Ising triangular-lattice fragment of five spins with a staggered mode

With Pauli matrices X, Y, Z, and no cut-off on the quanta, whose energy is the unit,
H = h + a†a + gV(a + a†), g = 0.2,
h = Z₁ + Z₂ + Z₃ + Z₄ + Z₅ + 0.5(Z₁Z₂ + Z₂Z₃ + Z₂Z₅ + Z₃Z₄ + Z₃Z₅),
V = X₁ − X₂ + X₃ − X₄ + X₅.
Enclose the lowest energy E.

Bounds, which may include a small safety margin, are rounded outwards (lower ones down, upper ones up). Gaps come from the printed numbers.

h has the lowest level −3.500. With |A|² = A†A, dropping |a + gV|² leaves h − 0.04V² ≥ −3.825, where
V² = 5 − 2(X₁X₂ − X₁X₃ + X₁X₄ − X₁X₅ + X₂X₃ − X₂X₄ + X₂X₅ + X₃X₄ − X₃X₅ + X₄X₅).
The bound ignores the commutators
C = [h, V] = 2i(Y₁ − Y₂ + Y₃ − Y₄ + Y₅) + i(Y₁Z₂ − Z₁Y₂ − Y₂Z₃ + Z₂Y₃ − Y₂Z₅ + Z₂Y₅ + Y₃Z₄ − Z₃Y₄ + Y₃Z₅ + Z₃Y₅),
D = [V, C] = −4(Z₁ + Z₂ + Z₃ + Z₄ + Z₅) − 4(Y₁Y₂ + Z₁Z₂ + Y₂Y₃ + Z₂Z₃ + Y₂Y₅ + Z₂Z₅ + Y₃Y₄ + Z₃Z₄ − Y₃Y₅ + Z₃Z₅),
C†C = 30 + 4(Z₁ + Z₄) + 12(Z₂ + Z₃) + 8Z₅ − 2(X₁X₂ − Z₁Z₃ − Z₁Z₅ + X₂X₃ − Z₂Z₃ − Z₂Z₄ + X₂X₅ − Z₂Z₅ + X₃X₄ − X₃X₅ − Z₃Z₅ − Z₄Z₅) − 8(Y₁Y₂ + Y₁Y₄ + Y₃Y₄) + 10(Y₁Y₃ + Y₁Y₅ − Y₂Y₃ + Y₂Y₄ − Y₂Y₅ + Y₃Y₅ − Y₄Y₅) − 4(Y₁Y₂Z₃ + Z₁Y₂Y₃ + Y₁Z₂Y₄ − Z₁Y₂Y₄ + Y₁Y₂Z₅ + Z₁Y₂Y₅ − Y₁Y₃Z₄ + Y₁Z₃Y₄ − Y₁Y₃Z₅ − Y₁Z₃Y₅ + Y₂Y₃Z₄ + Z₂Y₃Y₄ − Y₂Y₄Z₅ + Z₂Y₄Y₅ + Y₃Y₄Z₅ − Y₃Z₄Y₅) + 8(Y₁Z₂Y₃ + Y₁Z₂Y₅ + Y₂Z₃Y₄ − Y₂Y₃Z₅ − Y₂Z₃Y₅ + Z₂Y₃Y₅ − Z₃Y₄Y₅) + 2(Y₁Z₂Y₃Z₄ − Y₁Z₂Z₃Y₄ − Z₁Y₂Y₃Z₄ + Z₁Y₂Z₃Y₄ + Y₁Z₂Y₃Z₅ + Y₁Z₂Z₃Y₅ − Z₁Y₂Y₃Z₅ − Z₁Y₂Z₃Y₅ − Y₂Y₃Z₄Z₅ + Y₂Z₃Y₄Z₅ + Z₂Y₃Z₄Y₅ − Z₂Z₃Y₄Y₅).

Eigenstates have ⟨[H, Va]⟩ = ⟨(C − V)a − gV²⟩ = 0. Adding cg times this and its adjoint turns the square into |a + g(1 − c)V − gcC|², and leaves h − g²[(1 + c²)V² − c(1 − c)D + c²C†C]. Its lowest level, a lower bound on E for any c, is at least −3.742 at c = 0.15, −3.733 at 0.2, −3.733 at 0.25, −3.742 at 0.3 and −3.788 at 0.4 (near the best of eleven values tried, 20 ms in all). For c = 0.25 the operator is
h − 0.0425V² + 0.0075D − 0.0025C†C.

The adiabatic bound works with the coordinate q = (a + a†)/2 instead. The zero-point energy of an oscillator of frequency κ gives a†a ≥ (1 − κ²)q² − (1 − κ)/2, and what is left can be minimized at each q. The lowest level of h + 0.4qV is concave in q, so it lies above its chords, and its slope is at most 2 in size. At q = 0, ±0.2, …, ±1.2 it is at least −3.501, −3.537, −3.641, −3.798, −3.995, −4.224, −4.477. With κ = 0.55 the worst piece is −3.207 − 0.985q + 0.6975q² − 0.225, at q ≈ 0.706, so E ≥ −3.780. A finer and wider grid gives −3.776 at κ = 0.55, and a coherent state at q = 0 gives E ≤ −3.499.

Ritz gives −3.623 with 1 quantum, −3.6475 with 2 and −3.65342 with 4. From below, E ≥ x if every 32×32 pivot Fₙ = h + n − x − (n + 1)g²VFₙ₊₁⁻¹V is positive, where a completed square shows Fₙ ≥ n/2 for large n. With that and Ritz at 16 quanta, E is in [−3.6535489, −3.6535488] (70 ms). Relative to the shift from h's level (≈ 0.154) the gaps are 111% (square), 52% (commutator) and 80% (adiabatic).

uncertified means | h | V² | D | C†C
lowest level at c = 0 | −3.45 | 9.38 | 20.86 | 15.94
at c = 0.25 | −3.45 | 9.38 | 20.55 | 15.70
Ritz state, with ⟨a†a⟩ ≈ 0.12 | −3.38 | 8.80 | 19.59 | 19.29

As g varies, with the lower bounds on the left:
g | square | commutator (c) | adiabatic (κ) | E | coherent state
0.05 | −3.518 | −3.513 (0.2) | −3.516 (0.97) | [−3.508, −3.507] | −3.499
0.1 | −3.573 | −3.551 (0.2) | −3.561 (0.88) | [−3.533, −3.532] | −3.499
0.15 | −3.671 | −3.620 (0.25) | −3.644 (0.75) | [−3.578, −3.577] | −3.499
0.2 | −3.825 | −3.733 (0.25) | −3.776 (0.55) | [−3.654, −3.653] | −3.499
0.3 | −4.389 | −4.212 (0.2) | −4.357 (0.2) | [−4.033, −4.032] | −3.902
0.4 | −5.500 | −5.346 (0.15) | −5.630 (0.1) | [−5.184, −5.183] | −5.146